A particle in an octomino

· · A ·
· B C D
E F G ·
· H · ·

A to H are unit squares. Bound the lowest eigenvalue λ of the continuum −∇² in the lettered region, with ψ = 0 on its walls. How much does λ rise when one square is removed?

Bounds, including those on each rise, are rounded outwards (lower ones down, upper ones up). Gaps and rises come from the printed bounds.

Enlarging the region lowers λ, so the enclosing 4×4 box gives λ ≥ π²(1/16 + 1/16) ≥ 1.233. Rounding it into a disc of the same area 8 also lowers it (Faber–Krahn), so λ ≥ 2.4048²π/8 ≥ 2.271. Along a wall-to-wall chord of length ℓ, the kinetic energy is at least π²/ℓ² per unit probability. Summed over the axis-parallel chords through a point, 1/ℓ² is 1/9 + 1/9 = 2/9 in B, C, F and G; 1/9 + 1 = 10/9 in A, D, E and H. So λ ≥ 2π²/9 ≥ 2.193.

The inscribed 2×2 rectangle BCFG gives λ ≤ π²/2 ≤ 4.935. A better trial state mixes the normalized ground states of four rectangles, each extended by zero: u₁ on BCFG (2×2, level 4.935), u₂ on ACG (1×3, level 10.97), u₃ on BCD (3×1, level 10.97) and u₄ on BFH (1×3, level 10.97). Where they overlap, (∫uᵢuⱼ, ∫∇uᵢ·∇uⱼ) is (0.486, 1.74) for u₁u₂, u₁u₃ and u₁u₄; (0.512, 1.13) for u₂u₃; (0.128, 0.282) for u₃u₄. These are rounded to the safe side, and ψ = 10u₁ + u₂ + u₃ + u₄ has ∫ψ² ≥ 133.44 and ∫|∇ψ|² ≤ 633.634, so λ ≤ 4.749.

Hersch's method gives each shared edge its own number p, and adds p∫ψ² over that edge to the energy on one side and −p∫ψ² on the other, which changes nothing in total. Each square then separates into intervals with these Robin coefficients at their ends (∞ at walls), and λ is at least the lowest square's level. The table gives each interval's two coefficients and its ground state, with rounded constants and coordinates measured within the square, and adds up the exact levels, each rounded down.

square | x ends: ground state | y ends: ground state | level ≥
A | (∞, ∞): sin(πx) | (−2.5, ∞): sinh(2.46(1−y)) | 9.86 − 6.08 = 3.78
B | (∞, −0.3): sin(1.35x) | (−0.3, ∞): sin(1.35(1−y)) | 1.82 + 1.82 = 3.64
C | (0.3, 2.5): sin(1.31(1−x) + 0.48) | (0.3, 2.5): sin(1.31(1−y) + 0.48) | 1.72 + 1.72 = 3.44
D | (−2.5, ∞): sinh(2.46(1−x)) | (∞, ∞): sin(πy) | −6.08 + 9.86 = 3.78
E | (∞, −2.5): sinh(2.46x) | (∞, ∞): sin(πy) | −6.08 + 9.86 = 3.78
F | (2.5, 0.3): sin(1.31x + 0.48) | (2.5, 0.3): sin(1.31y + 0.48) | 1.72 + 1.72 = 3.44
G | (−0.3, ∞): sin(1.35(1−x)) | (∞, −0.3): sin(1.35y) | 1.82 + 1.82 = 3.64
H | (∞, ∞): sin(πx) | (∞, −2.5): sinh(2.46y) | 9.86 − 6.08 = 3.78

Hence λ ≥ 3.44, set by C and F. Subdividing tightens this. Each row below uses the optimal p on its grid for the lower bound, and Rayleigh–Ritz with piecewise biquadratic functions for the upper one. Graded parts grow as 1:3:5:… from both ends.

parts per side | numbers p | functions | lower | upper | gap/upper | time
1 | 8 | 17 | 3.53 | 4.06 | 13% | 7 ms
2 equal | 48 | 97 | 3.67 | 4.00 | 8.3% | 10 ms
4 equal | 224 | 449 | 3.81 | 3.98 | 4.3% | 30 ms
8 equal | 960 | 1921 | 3.887 | 3.960 | 1.8% | 0.1 s
8 graded | 960 | 1921 | 3.918 | 3.953 | 0.89% | 0.1 s
16 graded | 3968 | 7937 | 3.9417 | 3.9517 | 0.25% | 0.5 s

The certificate's 3.44 closes 70% of the gap between Faber–Krahn's 2.271 and the upper bound 3.9517.

Removing a square can only raise λ. The same method encloses the new level, here for three of the squares, beside the (uncertified) probability that it held before. Rises are measured from [3.9417, 3.9517].

removed | probability | lower | upper | rise
A | 1.0% | 4.177 | 4.192 | 5.7% to 6.4%
B | 19% | 7.325 | 7.372 | 85% to 88%
C, which cuts off A and D | 29% | 6.594 | 6.635 | 66% to 69%